Seven quantum particles joined as a network of 15 bonds: bounds from springs

Seven distinguishable particles of mass 1, except that number 7 has mass 2, move in the three-dimensional continuum at zero total momentum. They are bonded along 12, 13, 14, 17, 25, 26, 27, 35, 36, 37, 45, 46, 47, 57, 67, and H = Σpᵢ²/2mᵢ + Σ_bonds v(r), with ħ = 1. Bound the ground-state energy E for v = ln r and v = r³.

Bounds are rounded outwards (lower ones down, upper ones up), and the constants in their formulas in the safe direction. Percentages come from the printed numbers.

If the kinetic energy is at least Σap², with each p conjugate to its bond, then E is at least the sum of the lowest levels e(a) of ap² + v. The naive split divides each particle's 1/2m equally among its bonds. Any springs kr²/2 on the bonds give a split that wastes nothing: if their ground state has ⟨r²⟩ = (3/2)D on a bond, then a = kD²/2 and p = Σₗ⟨rₗ·r⟩pₗ/⟨r²⟩ (optimized Hall–Post). In the tables D, a and e are rounded down in turn, and sums count each bond of a row. For k = 1 the normal modes' z = ω² solve (z − 4)⁵(z − 7) = 0, and are 4, 4, 4, 4, 4, 7, so Σω = ΣD ≈ 12.65.
bonds | naive a | D | a
12, 13, 14, 25, 26, 35, 36, 45, 46 | 1/8 + 1/8 = 1/4 | 0.91864 | 0.42194
17, 27, 37, 47, 57, 67 | 1/8 + 1/24 = 1/6 | 0.72966 | 0.26620

For v = ln r, scaling gives e(a) ≥ 1.04433 + (ln a)/2. The best springs obey k ∝ 1/D, solved by iteration (0.07 s) and rounded.
bond | naive e | e at k = 1 | tuned k | D | a | e
12 (×9) | 0.3511 | 0.6128 | 0.76 | 1.0189 | 0.3944 | 0.5791
17 (×6) | 0.1484 | 0.3825 | 1 | 0.7721 | 0.2980 | 0.4389
Summing over bonds gives E ≥ 4.0503 (naive), 7.8102 (k = 1) and 7.8453 (tuned k). Parabolas α + 0.743 kr²/2 that touch v lie above it, so envelope theory gives Σα + (3/2)Σω ≤ −4.0370 + 17.4035 × √0.743, and E ≤ 10.9644. A Gaussian with variances sD has ⟨H⟩ ≤ 4.3509/s + 7.5 ln s + 4.7809, so E ≤ 8.1970 at s = 0.58. Write it as exp(−ρ²/4s). Any function of this hyperradius ρ sees at most −0.96687∇² + 15 ln ρ − 16.472 in 18 dimensions, the operator that reproduces those terms, so E ≤ 8.1285.
Thus 7.8453 ≤ E ≤ 8.1285. Relative to ⟨T⟩ = 7.5, the three splits fall short by 54%, 4.2% and 3.8%, and the envelope misses by 38%. Tuning the springs closes 11% of the gap left at k = 1.

For v = r³, scaling gives e(a) ≥ 3.45056 a^(3/5). The best springs obey k ∝ √D, solved by iteration (0.06 s) and rounded.
bond | naive e | e at k = 1 | tuned k | D | a | e
12 (×9) | 1.501 | 2.0560 | 1 | 0.92895 | 0.43147 | 2.0838
17 (×6) | 1.177 | 1.5596 | 0.9 | 0.75239 | 0.25474 | 1.5189
Summing over bonds gives E ≥ 20.571 (naive), 27.8616 (k = 1) and 27.8676 (tuned k). Parabolas α + 2.75 kr²/2 that touch v lie below it, so envelope theory gives Σα + (3/2)Σω ≥ −5.151 + 18.635 × √2.75, and E ≥ 25.751. A Gaussian with variances sD has ⟨H⟩ ≤ 4.65882/s + 76.4305 s^(3/2), so E ≤ 27.962 at s = 0.278. Functions of its hyperradius see at most −1.03530∇² + 0.961404 ρ³ in 18 dimensions, so E ≤ 27.939.
Thus 27.8676 ≤ E ≤ 27.939. Relative to the best upper bound, the three splits fall short by 26%, 0.28% and 0.26%, and the envelope misses by 7.8%. Tuning the springs closes 8% of the gap left at k = 1.